Jaynes–Cummings–Hubbard model on the plane of coupled ladders at filling 1

Each site of the infinite plane of coupled ladders (a square lattice whose horizontal bonds are, column by column, rungs and links) holds any number of photons a, and one two-level atom with lowering operator σ, so that n = a†a + σ†σ counts excitations. A site has 2 leg bonds, 1 rung bond and 1 link bond.
H = −Σ_leg K_ij − ½ Σ_rung K_ij − ½ Σ_link K_ij + Σ u_i, with K_ij = a_i†a_j + h.c. and u = −10σ†σ − 10(a†σ + σ†a).
Bound e, the lowest energy per site at mean density ⟨n⟩ = 1.

Bounds and percentage ranges are rounded outwards (lower ends down, upper ends up), and the tail's coefficients down. Gaps and other percentages come from the printed numbers.

Anderson's bound writes H as a sum of overlapping cluster Hamiltonians h, each at least its lowest level. A chemical potential handles the density: replacing u by v = u + 8n shifts e by 8. Each h conserves N = Σ n, so small N can be diagonalized (levels at or near the minimum are rounded down, to certified floors). For the tail of large N, h is bounded by a sum of one-site floors, since ±K_ij ≤ n_i + n_j, and a tangent to the lower polariton, −5 − √(25 + 100n), gives u ≥ −441/32 − (25/8)n.
A leg bond has h = −K₁₂ + (1/3)(v₁ + v₂). On |σ, σ⟩, |a, σ⟩, |a, a⟩, |aσ, 0⟩, |a², 0⟩ (symmetrized) it is [−4/3, −(10/3)√2, 0, 0, 0; −(10/3)√2, 2, −(10/3)√2, −1, 0; 0, −(10/3)√2, 16/3, 0, −2; 0, −1, 0, 2, −(10/3)√2; 0, 0, −2, −(10/3)√2, 16/3]. For N = 0…5 the lowest levels are 0, −3.032, −5.6238, −5.466, −5.069, −4.52. For whole n the floor is 0.625n − 4.59375 ≥ 0.6n − 4.59375 on each end, so h ≥ 0.6N − 9.1875, which is at least −5.5875 from N = 6 on.
A rung bond has 1/2 times the h of a leg bond.
A link bond has 1/2 times the h of a leg bond.
So e ≥ −8 − 5.6238 + 1/2 × (−2.8119) + 1/2 × (−2.8119) ≥ −16.436.

For the star of bonds around a site, let h be 0.72u + 7.95n at the centre, plus the mean of 0.16u + 2.49n − K over its 2 leg neighbours, plus 0.06u + 0.92n − 0.25K for its rung neighbour, plus 0.06u + 0.92n − 0.25K for its link neighbour. For N = 0…8 the lowest levels are 0, −3.736, −3.843, −3.92, −3.973, −4.0017, −3.427, −2.828, −2.207, and none is below −1.570 from there to N = 20. For whole n the floor is 4.2n − 9.9225 ≥ 0.47n − 9.9225 on the centre, 0.495n − 1.1025 ≥ 0.47n − 1.1025 on each of 2 tips, 0.4825n − 0.82688 ≥ 0.47n − 0.82688 on one tip and 0.4825n − 0.82688 ≥ 0.47n − 0.82688 on one tip, so h ≥ 0.47N − 13.782, which is at least −3.912 from N = 21 on. The stars add up to H with u replaced by u + 12.28n, so e ≥ −12.28 − 4.0017 ≥ −16.282.

Trial states bound e from above. The best Gutzwiller product of one-site states that was found has n = 1. On-site energy −16.18 and hopping 0 give e ≤ −16.180. Products of clusters of 2 sites, holding 1/2 of the leg bonds, give −16.208. Those of 4 sites, holding 3/4 of the leg bonds, give −16.223. A pair gas starts from n = 1 everywhere, each site in its lowest state, with energy −16.18. Exciting a bond to the normalized first-order correction to its two sites costs Δ = 12.39, with matrix element τ = 0.8378, 0.4189 and 0.4189 on leg, rung and link bonds. Let ψ be the square root of a distribution that excites disjoint bonds with weight y² each, y = 0.066, 0.033 and 0.033. As ψ ≥ 0 and no off-diagonal element of H is positive, other hops can be dropped, and a bond that is excited with probability w adds at most w(Δ − 2τ/y). The monomer–dimer recursion gives w ≥ 0.004281, 0.001066 and 0.001066. With 1, 1/2 and 1/2 bonds per site that adds at most −0.069, so e ≤ −16.249.

In the table, a cluster's bonds first have equal weights within a class, each with its share of its ends. Then each u, n and bond gets its own weight. The chemical potential is optimized for every entry. Sectors up to the listed N (lower for a row's smaller clusters) are certified one by one, on symmetric states, which hold the lowest level by Perron–Frobenius. An asterisk means that the tail's floor is reached, so a higher N could do better. Gaps from the reweighted bounds to −16.249 are relative to T = 0.136, the size of the retained hopping energy in the pair gas.
clusters | sites | N ≤ | states in the largest sector | e ≥ (equal) | e ≥ (reweighted) | gap | seconds
bonds | 2, 2, 2 | 18 | 37 | −16.436 | −16.436 | 138% | 0.3
pairs of adjacent bonds of one class + rung bonds + link bonds | 3, 2, 2 | 15 | 466 | −16.385 | −16.371 | 90% | 2
4-rings | 4, 4 | 15 | 2270 | −16.331 | −16.331 | 60% | 2
stars | 5 | 19 | 92702 | −16.300* | −16.282* | 24% | 59

For the stars, leaving the weights of n or of u unoptimized gives −16.291 or −16.299. With all weights free, also making equivalent sites agree on every P(n) up to n = 4 gives −16.276. Thus −16.276 ≤ e ≤ −16.249, and the Gutzwiller bound is too high by 50% to 71% of T.

With the hopping scaled by s, using reweighted 4-rings:
s | e ≥ | Gutzwiller e ≤
1/4 | −16.190 | −16.180
1/2 | −16.217 | −16.180
3/4 | −16.263 | −16.180
5/4 | −16.423 | −16.180
3/2 | −16.542 | −16.180
2 | −16.884 | −16.403
As e is concave in s, the true hopping energy at s = 1 is at least (−16.542 + 16.249)/0.5 = −0.586 and at most (−16.249 + 16.19)/0.75 < −0.078.